One electron on the bare nuclei of C₄H₆O₂ (SMILES O=COC1CC1)

The 12 nuclei of C₄H₆O₂ are fixed by this idealized Z-matrix, in bohr and degrees:
O1
C2 O1 2.3
O3 C2 2.55 O1 127
C4 O3 2.7 C2 117 O1 0
C5 C4 2.85 O3 115 C2 170
C6 C5 2.85 C4 60 O3 −105
H7 C2 2.1 O1 124 O3 180
H8 C4 2.05 O3 118 C2 −45
H9 C5 2.05 C4 118 C6 −110
H10 C5 2.05 C4 118 C6 110
H11 C6 2.05 C4 118 C5 −110
H12 C6 2.05 C4 118 C5 110
One nonrelativistic electron in ℝ³ has H = −½Δ − Σ Zᵢ/rᵢ in atomic units. We enclose the deepest levels of this ion, C₄H₆O₂⁴⁵⁺.

Bounds are rounded outwards (lower ones down, upper ones up). Percentages come from the printed numbers.

Near a nucleus Z, the other 11 attract by Φ + U₁ + U₂ + …, where the multipole Uₗ has the angular mean square (Mₗrˡ)²/(2l+1), so M₁ is the field. Its 1s level should be near e = −Z²/2 − Φ. Distances are shown rounded, but all sums use them unrounded.
O1: Φ = 6/2.3 + 8/4.34 + 6/5.19 + 6/8.001 + 6/6.85 + 1/3.89 + 1/5.05 + 1/9.35 + 1/8.99 + 1/7.19 + 1/7.62 ≈ 8.176, so e ≈ −40.176. The fields, 1.1 from C2, 0.42 from O3, 0.22 from C4, 0.13 from C6 and 7 more, combine to M₁ = 1.92; M₂ = 0.573 and M₃ = 0.221.
C2: Φ = 8/2.3 + 8/2.55 + 6/4.48 + 6/7.001 + 6/6.32 + 1/2.1 + 1/5.08 + 1/8.61 + 1/7.53 + 1/6.42 + 1/7.66 ≈ 10.970, so e ≈ −28.970. The fields, 1.5 from O1, 1.2 from O3, 0.30 from C4, 0.23 from H7 and 7 more, combine to M₁ = 1.56; M₂ = 0.821 and M₃ = 0.427.
O3: Φ = 8/4.34 + 6/2.55 + 6/2.7 + 6/4.68 + 6/4.67 + 1/3.79 + 1/4.09 + 1/6.41 + 1/4.998 + 1/4.98 + 1/6.39 ≈ 10.207, so e ≈ −42.207. The fields, 0.92 from C2, 0.82 from C4, 0.42 from O1, 0.28 from C6 and 7 more, combine to M₁ = 1.43; M₂ = 0.552 and M₃ = 0.231.
C4: Φ = 8/5.19 + 6/4.48 + 8/2.7 + 2×6/2.85 + 1/6.26 + 1/2.05 + 4×1/4.22 ≈ 11.650, so e ≈ −29.650. The fields, 1.1 from O3, 0.74 from C5, 0.74 from C6, 0.30 from C2 and 7 more, combine to M₁ = 1.09; M₂ = 0.481 and M₃ = 0.278.
C5: Φ = 8/8.001 + 6/7.001 + 8/4.68 + 2×6/2.85 + 1/8.47 + 1/4.20 + 2×1/2.05 + 2×1/4.26 ≈ 9.578, so e ≈ −27.578. The fields, 0.74 from C4, 0.74 from C6, 0.37 from O3, 0.24 from H9 and 7 more, combine to M₁ = 1.64; M₂ = 0.370 and M₃ = 0.193.
C6: Φ = 8/6.85 + 6/6.32 + 8/4.67 + 2×6/2.85 + 1/7.98 + 1/4.25 + 2×1/4.26 + 2×1/2.05 ≈ 9.847, so e ≈ −27.847. The fields, 0.74 from C4, 0.74 from C5, 0.37 from O3, 0.24 from H11 and 7 more, combine to M₁ = 1.59; M₂ = 0.339 and M₃ = 0.193.

Cutting space into disjoint balls and their exterior, with Neumann conditions, lowers every level. For a nucleus alone in a ball of radius d, the slopes of hydrogen's regular s and p solutions at Zd give floors, in units of Z²: O (d = 0.7) has its first two levels above −0.503×64 and −0.181×64; C (d = 0.9) has its first two levels above −0.504×36 and −0.183×36; H (d = 0.6) has no level under −2.557. In O3's ball the others attract by at most Σ Z/(distance − 0.7) ≈ 8/3.64 + 6/1.85 + 6/2 + 6/3.98 + 6/3.97 + 1/3.09 + 1/3.39 + 1/5.71 + 1/4.30 + 1/4.28 + 1/5.69, which rounds up to 12.9. The exterior's potential is harmonic, so it is lowest on some ball's surface. For each ball, here are that attraction, the floors under its first two levels, and the floor under the potential on its surface.
ball | others | first | second | surface
O1 | 10.2 | −42.4 | −21.8 | −21.7
C2 | 16.1 | −34.3 | −22.7 | −22.8
O3 | 12.9 | −45.1 | −24.5 | −24.4
C4 | 16.5 | −34.7 | −23.1 | −23.2
C5 | 13.2 | −31.4 | −19.8 | −19.9
C6 | 13.6 | −31.8 | −20.2 | −20.3
H8 (the worst H) | 13.9 | −16.5 | – | −15.6
So at most 6 levels lie under ρ = −24.5, set by O3's second level, and the ground energy is at least −45.1, against −1058 for the united atom.

With that count, Temple's lower bound lies about σ²/(−24.5 − e) under the energy of a trial function with variance σ². A plain 1s has σ² ≈ M₁²/Z² + 9M₂²/2Z⁴ + 45M₃²/Z⁶. The factor 1 + Σ Uₗ(1/(lZ²) + r/((l+1)Z)), over l ≤ L, cancels those multipoles and gains about 9M₁²/4Z⁴ + 15M₂²/2Z⁶ + 525M₃²/8Z⁸.
O1: σ² ≈ 1.92²/64 + 0.573²/910 + 0.221²/5825 ≈ 0.058, and with every remainder bounded it is at most 0.059, costing 0.059/15.7 = 0.0038. Polarizing gains 0.0020 + 9.4×10⁻⁶ + 1.9×10⁻⁷, and leaves σ² ≤ 0.00054, 4.6×10⁻⁵, 3.4×10⁻⁵ for L = 1, 2, 3.
C2: σ² ≈ 1.56²/36 + 0.821²/288 + 0.427²/1037 ≈ 0.070, and with every remainder bounded it is at most 0.071, costing 0.071/4.47 = 0.016. Polarizing gains 0.0042 + 0.00011 + 7.1×10⁻⁶, and leaves σ² ≤ 0.0029, 0.00048, 0.00022 for L = 1, 2, 3.
O3: σ² ≈ 1.43²/64 + 0.552²/910 + 0.231²/5825 ≈ 0.032, and with every remainder bounded it is at most 0.033, costing 0.033/17.7 = 0.0019. Polarizing gains 0.0011 + 8.7×10⁻⁶ + 2.1×10⁻⁷, and leaves σ² ≤ 0.00035, 2.2×10⁻⁵, 9.8×10⁻⁶ for L = 1, 2, 3.
C4: σ² ≈ 1.09²/36 + 0.481²/288 + 0.278²/1037 ≈ 0.034, and with every remainder bounded it is at most 0.035, costing 0.035/5.15 = 0.0068. Polarizing gains 0.0021 + 3.7×10⁻⁵ + 3.0×10⁻⁶, and leaves σ² ≤ 0.00095, 0.00015, 4.8×10⁻⁵ for L = 1, 2, 3.
C5: σ² ≈ 1.64²/36 + 0.370²/288 + 0.193²/1037 ≈ 0.075, and with every remainder bounded it is at most 0.076, costing 0.076/3.08 = 0.025. Polarizing gains 0.0047 + 2.2×10⁻⁵ + 1.5×10⁻⁶, and leaves σ² ≤ 0.0011, 0.00025, 0.00021 for L = 1, 2, 3.
C6: σ² ≈ 1.59²/36 + 0.339²/288 + 0.193²/1037 ≈ 0.071, and with every remainder bounded it is at most 0.072, costing 0.072/3.35 = 0.021. Polarizing gains 0.0044 + 1.8×10⁻⁵ + 1.5×10⁻⁶, and leaves σ² ≤ 0.00094, 0.00023, 0.00018 for L = 1, 2, 3.

Lehmann's method treats the 6 functions together: if (H−λ)(H−ρ) is negative on the span of m of them, m levels lie between λ and ρ. Terms between sites are bounded by Cauchy–Schwarz. This and Ritz's upper bounds take 1.0 s of interval arithmetic. The table has each level's enclosure without polarization, its widths before rounding as L grows, and the best enclosure.
level | near | L=0 | widths at L=1, 2, 3 | best | width/Φ
1 | O3 | [−42.2084, −42.2065] | 2×10⁻⁵, 1×10⁻⁶, 5×10⁻⁷ | [−42.2076881, −42.2076875] | 6×10⁻⁶%
2 | O1 | [−40.1803, −40.1764] | 3×10⁻⁵, 3×10⁻⁶, 2×10⁻⁶ | [−40.178533, −40.178531] | 2×10⁻⁵%
3 | C4 | [−29.6568, −29.6501] | 0.0002, 3×10⁻⁵, 9×10⁻⁶ | [−29.652216, −29.652206] | 9×10⁻⁵%
4 | C2 | [−28.986, −28.970] | 0.0006, 0.0001, 5×10⁻⁵ | [−28.97437, −28.97431] | 0.0005%
5 | C6 | [−27.869, −27.847] | 0.0003, 6×10⁻⁵, 5×10⁻⁵ | [−27.85173, −27.85167] | 0.0006%
6 | C5 | [−27.603, −27.577] | 0.0004, 7×10⁻⁵, 6×10⁻⁵ | [−27.58250, −27.58243] | 0.0007%

The O levels spread over at least 2.02, from O3 up to O1. The C levels spread over at least 2.06, from C4 up to C5. To more digits C5's e is in [−27.5777128, −27.5777127], so level 6 lies between 0.00471 and 0.00479 below it. The balls' −45.1 was 6.9% too low.